Ground state of a quantum graph with three independent loops and four Dirichlet ends

The wires are AB, AD, AH, BC, CE, CG, DH, EF, EG, FH, BO, DO, FO, GO of length 1. On each, the Hamiltonian is −d²/dx². At an end marked O, ψ = 0. At the vertices A to H, ψ is continuous and its outgoing slopes add up to zero. Bound the lowest level λ₁.

Bounds are rounded outwards (lower ones down, upper ones up), and the tabulated energies are rounded up. Gaps come from the printed bounds.

The total length is 14, and every point has two routes to O that share no wire, so rearrangement onto an interval gives λ₁ ≥ π²/196 ≥ 0.0503.

The torsion function w solves −w″ = 1. Its vertex values, named after the vertices, obey Σ(own − neighbour's)/ℓ = Σℓ/2, summed over a vertex's wires, of lengths ℓ:

6A − 2B − 2D − 2H = 3
−2A + 6B − 2C = 3
−2B + 6C − 2E − 2G = 3
−2A + 6D − 2H = 3
−2C + 6E − 2F − 2G = 3
−2E + 6F − 2H = 3
−2C − 2E + 6G = 3
−2A − 2D − 2F + 6H = 3

So (A, B, C, D, E, F, G, H) = (15, 12, 15, 12, 15, 12, 12, 15)/4.

wire | ℓ | w, with x from the first end | maximum | ∫w | ∫w²
AB | 1 | 15/4 − x/4 − x²/2 | 15/4 at A | 83/24 | 12.01
AD | 1 | 15/4 − x/4 − x²/2 | 15/4 at A | 83/24 | 12.01
AH | 1 | 15/4 + x/2 − x²/2 | 31/8 at x = 1/2 | 23/6 | 14.70
BC | 1 | 3 + 5x/4 − x²/2 | 15/4 at C | 83/24 | 12.01
CE | 1 | 15/4 + x/2 − x²/2 | 31/8 at x = 1/2 | 23/6 | 14.70
CG | 1 | 15/4 − x/4 − x²/2 | 15/4 at C | 83/24 | 12.01
DH | 1 | 3 + 5x/4 − x²/2 | 15/4 at H | 83/24 | 12.01
EF | 1 | 15/4 − x/4 − x²/2 | 15/4 at E | 83/24 | 12.01
EG | 1 | 15/4 − x/4 − x²/2 | 15/4 at E | 83/24 | 12.01
FH | 1 | 3 + 5x/4 − x²/2 | 15/4 at H | 83/24 | 12.01
BO | 1 | 3 − 5x/2 − x²/2 | 3 at B | 19/12 | 3.26
DO | 1 | 3 − 5x/2 − x²/2 | 3 at D | 19/12 | 3.26
FO | 1 | 3 − 5x/2 − x²/2 | 3 at F | 19/12 | 3.26
GO | 1 | 3 − 5x/2 − x²/2 | 3 at G | 19/12 | 3.26

For a positive function, the least value of −w″/w is a lower bound (Barta), so λ₁ ≥ 1/max w ≥ 0.2580. As a trial state, w gives λ₁ ≤ ∫w/∫w² ≈ 41.67/138.5, at most 0.3009.

Grounding one more vertex (ψ = 0 there) gives a lowest level of at most λ₂. The new torsion function peaks at 2.880 for A, 2.633 for B, 2.880 for C, 3.232 for D, 2.880 for E, 2.633 for F, 3.232 for G and 2.880 for H. With B grounded it has A = 33/16, C = 33/16, D = 33/16, E = 21/8, F = 9/4, G = 33/16, H = 21/8 and peaks on EF and on FH, so Barta gives λ₂ ≥ 0.379.

With more digits, the energy of w is 41.6667/138.492 ≈ 0.30086, and its variance is 14/138.492 − 0.30086² ≈ 0.01057. Temple's bound is 0.30086 − 0.01057/(0.379 − 0.30086), so λ₁ ≥ 0.1655, no better than Barta's 0.2580. Each further step solves −v″ = w and replaces w by v. The table gives its energy and variance, and Temple's bound both with λ₂ ≥ 0.379 and with λ₂ ≥ 0.707, which an exact count of levels proves.

step | upper | variance | lower, with 0.379 | with 0.707 | smaller gap/upper | time so far
1 | 0.3009 | 0.01057 | 0.1655 | 0.2748 | 8.7% | <1 ms
2 | 0.2997129 | 1.712×10⁻⁵ | 0.299496 | 0.299670 | 0.014% | 2 ms
3 | 0.29970923 | 6.6×10⁻⁸ | 0.29970839 | 0.29970906 | 5.7×10⁻⁵% | 4 ms